H beside a point charge of −0.25 at a separation of 6, lowest π state: finding a lower bound with a short, complete proof

An electron moves around two fixed point charges on the z axis: A, of charge 1, at z = −3, and B, of charge −0.25, at z = 3. Its distances are a from A and b from B. E is the lowest level with angular momentum 1 about the z axis. In atomic units, without the constant Coulomb energy between A and B,
  H = −∇²/2 + V, with V = 1/(4b) − 1/a.
A large variational calculation gives a computed E, which guides the searches but is not used in the proofs. The task is to prove a lower bound without a basis set, and to find an upper bound.

The configurations are |a − b| ≤ 6 ≤ a + b. Let c = (a² + b² − 36)/(2ab), the cosine of the angle between the directions to A and B. The lowest state is unique and has no nodes beyond those that its symmetry forces, so it is χ times a function of a and b, where χ = x + iy. As ∇²χ = 0, ∇²(χf) = χΔf, where Δf = ∇²f + 2∇χ·∇f/χ. Then
  |∇a|² = 1, |∇b|² = 1, ∇a·∇b = c, Δa = 4/a, Δb = 4/b.

The local energy of φ = χ exp(−S) is
  W = Hφ/φ = V + ΔS/2 − |∇S|²/2.
For any state ψ of this form, integration by parts gives ⟨ψ|H − W|ψ⟩ = ∫|∇ψ − ψ∇φ/φ|²/2 ≥ 0, so E ≥ inf W (Barta's inequality). Here S must be finite inside the region. It may have cusps, but no kink across a surface, which would add a delta function to W. To be checked by hand, the proof must be short, so allow at most 20 terms in the numerator of W minus a constant, as one fraction in a and b. Limits are for ε → 0⁺. Proved bounds are rounded outwards, the window comes from the printed bounds, and its percentage is rounded up.

A beam search adds simple terms to S one at a time, within that limit, with constants sized from the variational calculation. At each step it keeps up to three forms of S, judged by their gap to the computed E and the length of the numerator, and in all it tries about 30. The steps below retrace the winning form, and show in hindsight that all but the last fall short of the final bound. Each new term is compared with others that are picked afterwards, from those that do clearly worse, or from the best few of those that are too long for the search.

Start with S = αa + βb, for which
  W = (2α − 1)/a + (8β + 1)/(4b) − α²/2 − β²/2 − αβc.
A search over simple configurations finds a few that bound inf W from above.
  At a = ε, b = 6 + ε (at A), εW tends to C₁ = 2α − 1, which must not be negative.
  At a = 1/ε + 6, b = 1/ε (far away, on the axis, on the side of B), W tends to W₁ = −α²/2 − αβ − β²/2.
  At a = 2.5, b = 3.5 (between A and B, on the side of A), W is W₂ = −α²/2 + αβ − β²/2 + 4α/5 + 4β/7 − 23/70.
So inf W ≤ 7W₁/10 + 3W₂/10 + C₁/8 = −α²/2 − 2αβ/5 − β²/2 + 49α/100 + 6β/35 − 313/1400, which is concave. Whatever the coefficients, that is at most −0.103.

Some candidates for a term γf, with all the coefficients optimized (computed):
  f | terms in the numerator | best γ | inf W
  ln(30 + ab) | 20 | 0.22 | −0.0999
  ln(20 + a²) | 18 | 0.15 | −0.1005
  (a − b)² | 15 | 0.0013 | −0.1054
  ln(5 + a + b) | 15 | 0.26 | −0.0926
  b²/(30 + b²) | 29 | 0.47 | −0.0945
  ab/(30 + ab) | 32 | 0.39 | −0.0954
  a² | 10 | no gain (meaning under about 1% of what is left to gain)
The winning form has f = ln(5 + a + b), for which Δf = 4/(a(5 + a + b)) + 4/(b(5 + a + b)) − 2(1 + c)/(5 + a + b)², so that S = αa + βb + γ ln(5 + a + b).
The optimum has α ≈ 0.484, β ≈ −0.0538 and γ ≈ 0.260. To leave room to round the coefficients, aim for E ≥ −0.0928. No short proof of that is found, nor of E ≥ −0.093, so settle for E ≥ −0.094.

Round the coefficients to fractions one at a time, optimizing the rest again. Repeat with larger denominators, and keep the shortest proof found. With S = 12a/25 − b/20 + 13 ln(5 + a + b)/50,
  ∂S/∂a = 12/25 + 13/(50(5 + a + b)) = (133 + 24a + 24b)/(50(5 + a + b))
  ∂S/∂b = 13/(50(5 + a + b)) − 1/20 = −(−1 + 5a + 5b)/(100(5 + a + b))
  ΔS = 48/(25a) − 1/(5b) + 26/(25a(5 + a + b)) + 26/(25b(5 + a + b)) − 13(1 + c)/(25(5 + a + b)²)
Multiply W + 0.094 by D = 20000ab(5 + a + b)², which is positive, one part at a time:
  D(V + 0.094) = 125000a − 500000b + 50000a² − 103000ab − 200000b² + 5000a³ + 8800a²b − 16200ab² − 20000b³ + 1880a³b + 3760a²b² + 1880ab³
  DΔS/2 = 93600 + 2000a + 532000b − 12200a² + 187600ab + 199800b² − 2000a³ + 15200a²b + 36400ab² + 19200b³
  D|∇S|²/2 = 4ab(133 + 24a + 24b)² − 2(133 + 24a + 24b)(−1 + 5a + 5b)(−36 + a² + b²) + ab(−1 + 5a + 5b)²
    = −9576 + 46152a + 46152b + 8906a² + 88037ab + 8906b² − 1282a³ + 24244a²b + 24244ab² − 1282b³ − 240a⁴ + 1849a³b + 4178a²b² + 1849ab³ − 240b⁴
  N = D(W + 0.094) = 103176 + 80848a − 14152b + 28894a² − 3437ab − 9106b² + 4282a³ − 244a²b − 4044ab² + 482b³ + 240a⁴ + 31a³b − 418a²b² + 31ab³ + 240b⁴
W is lowest near a = 0.97, b = 5, so try simple squares, including some that are small there, along with factors that can't be negative in any configuration, and choose among them by linear programming:
  N = 10(4 + a − b)²(650 + 200a + 240b + 27ab + 12b²) + 96b²(5 − b)² + 24(29 − b²)² + (3505 + 1110a + 677b + 3b² + ab²)(−6 + a + b) + (6 + a − b)(846a² + 42ab + b² + 239a³) + 22 + 3a + 5b + 208a² + 4ab + b² + 2a³ + a⁴ + a²b²
In the final forms, every term is a product of squares and of factors that are nonnegative in the allowed ranges, so W ≥ −0.094 everywhere, and E ≥ −0.094.

For an upper bound, try ψ = χP exp(−S), with S = α(a + b) and P a polynomial. With the parameters optimized (computed), a constant polynomial gives −0.05866. Add up to three more terms, one at a time, for as long as each closes at least 5% of the gap to the computed E and leaves the working short.
For the first of them, 13 candidates are tried. The best, and a few of those that do clearly worse, would give:
  (a − b)²: −0.05872
  b⁴: −0.08779
  b²: −0.08185
  ab: −0.05868
Keep b⁴.
The other 12 are tried for the next term, and are listed in the same way:
  ab: −0.08790
  a: −0.08877
  b²: −0.08820
Keep a.
The other 11 are tried for the next term, and are listed in the same way:
  b: −0.08925
  a³: −0.08879
  (a − b)⁴: −0.08878
  (a − b)²: −0.08878
Keep b.

Take S = 3(a + b)/7 and P = 446 + b⁴ − 73a + 76b. By the variational principle E ≤ ⟨WP² + |∇P|²/2⟩/⟨P²⟩, where ⟨X⟩ is the mean of X with weight |χ|² exp(−2S). Here
  W = V + ΔS/2 − |∇S|²/2 = −1/(7a) + 31/(28b) − 9(1 + c)/49
  P² = 198916 − 65116a + 67792b + 5329a² − 11096ab + 5776b² + 892b⁴ − 146ab⁴ + 152b⁵ + b⁸
  |∇P|²/2 = 11105/2 − 5548c + 304b³ − 292b³c + 8b⁶
Put a = 3(λ + μ) and b = 3(λ − μ). The volume element times |χ|² is proportional to (1 − μ²)(λ² − 1)(λ² − μ²), with μ from −1 to 1 and λ from 1 to ∞. Every integrand is then a polynomial times exp(−kλ), and the integrals Aₙ of λⁿ exp(−kλ) obey Aₙ = A₀ + nAₙ₋₁/k.
With the exact means, ⟨P²⟩ ≈ 4343900 and ⟨WP² + |∇P|²/2⟩ ≈ −387200, which proves E ≤ −0.08913.

Together, −0.094 ≤ E ≤ −0.08913, a window of 0.00487. The continuum for this symmetry starts at 0, so the state is bound, and the window is at most 5.5% of its binding energy.